Quantum Max Cut on a graph with 7 vertices and 9 edges

On 7 qubits, hᵢⱼ = (1 − SWAPᵢⱼ)/2 projects on a singlet. Bound the top eigenvalue λ of Σ hᵢⱼ over the 9 edges 1–2, 1–7, 2–3, 3–4, 3–6, 3–7, 4–5, 5–6, 6–7.

Bounds are rounded outwards (lower ones down, upper ones up). Percentages come from the printed bounds, and the share of λ that the matching achieves is rounded down.

Any state's score bounds λ from below. A maximum cut, {1,3,5} | {2,4,6,7}, misses 6–7, and scores 8/2 as a product state. Singlets on the matching 1–7, 3–6, 4–5 leave 1/4 on the other edges, and score 3 + 6/4 = 4.5.

From above, a star of d edges has Σh ≤ (d+1)/2, so the positive parts of 2⟨h⟩ − 1 form a fractional matching. Its dual, yᵢ + yⱼ ≥ 1 with y = 1/2 on every vertex, gives λ ≤ (9 + 3.5)/2 = 6.25.

Squares of Hermitian operators are nonnegative, and expand by h² = h and {hᵢⱼ, hᵢₖ} = (hᵢⱼ + hᵢₖ − hⱼₖ)/2. Images are under (1 5)(2 4)(6 7).
  (3 − 2(h₁₂ + h₁₇))² = 9 − 6(h₁₂ + h₁₇) − 2h₂₇, weight 1, 2 images
  (3 − 2(h₂₃ + h₃₄))² = 9 − 6(h₂₃ + h₃₄) − 2h₂₄, weight 1
  (3 − 2(h₃₆ + h₃₇ + h₆₇))² = 9 − 6(h₃₆ + h₃₇ + h₆₇), weight 1
The weighted sum is ≥ 0, with constant 2×9 + 9 + 9 = 36. Dropping non-edges, each coefficient of −h should reach 6:
  1–2, 4–5: 6
  1–7, 5–6: 6
  2–3, 3–4: 6
  3–6, 3–7: 6
  6–7: 6
So λ ≤ 36/6 = 6.

Diagonalization certifies 5.51230 ≤ λ ≤ 5.51231. Measured from the lower end, the stars are 13% off and these squares 8.8%. At level k of a hierarchy, a semidefinite program finds the best sum of squares of degree-k polynomials in Paulis or swaps:
  Pauli level 1 (12 moments): λ ≤ 7.6582, 39% off
  swap level 1 (69 moments): λ ≤ 5.6009, 1.6% off
  Pauli level 2 (69 moments): λ ≤ 5.5384, 0.47% off
  swap level 2 (125 moments, 0.9 s): λ ≤ 5.51231, <0.001% off

Uncertified ⟨h⟩ at swap level 1 (in brackets, the top eigenstate), for one edge of each symmetry class: 0.74 (0.67) on 1–2, 0.72 (0.81) on 1–7, 0.65 (0.63) on 2–3, 0.46 (0.55) on 3–6, 0.46 (0.21) on 6–7. The relaxation puts 7.709 on the 21 pairs within {1…7}, where a total spin ≥ 1/2 allows (7 − 1)(7 + 3)/8 = 7.5. That constraint alone gives 5.5514, closing 56% of the gap.

Total spin 7/2 scores 0. For each lower total spin S, the top eigenvalue, and its bound from swap level 1 with ⟨hS²⟩ = S(S+1)⟨h⟩ imposed:
  S = 5/2, irrep [6,1], dimension 7 − 1 = 6: x/2 ≈ 2.707, where x² − 8x + 14 = 0; bound 2.708
  S = 3/2, irrep [5,2], dimension 21 − 7 = 14: 4.287; bound 4.443
  S = 1/2, irrep [4,3], dimension 35 − 21 = 14: 5.512; bound 5.546
Only S = 1/2 has a bound reaching λ.

By the printed squares alone, the matching achieves 4.5/6 ≥ 75.0% of λ. With an integral matching the star formula would read (9 + 3)/2 = 6, and the squares prove that too.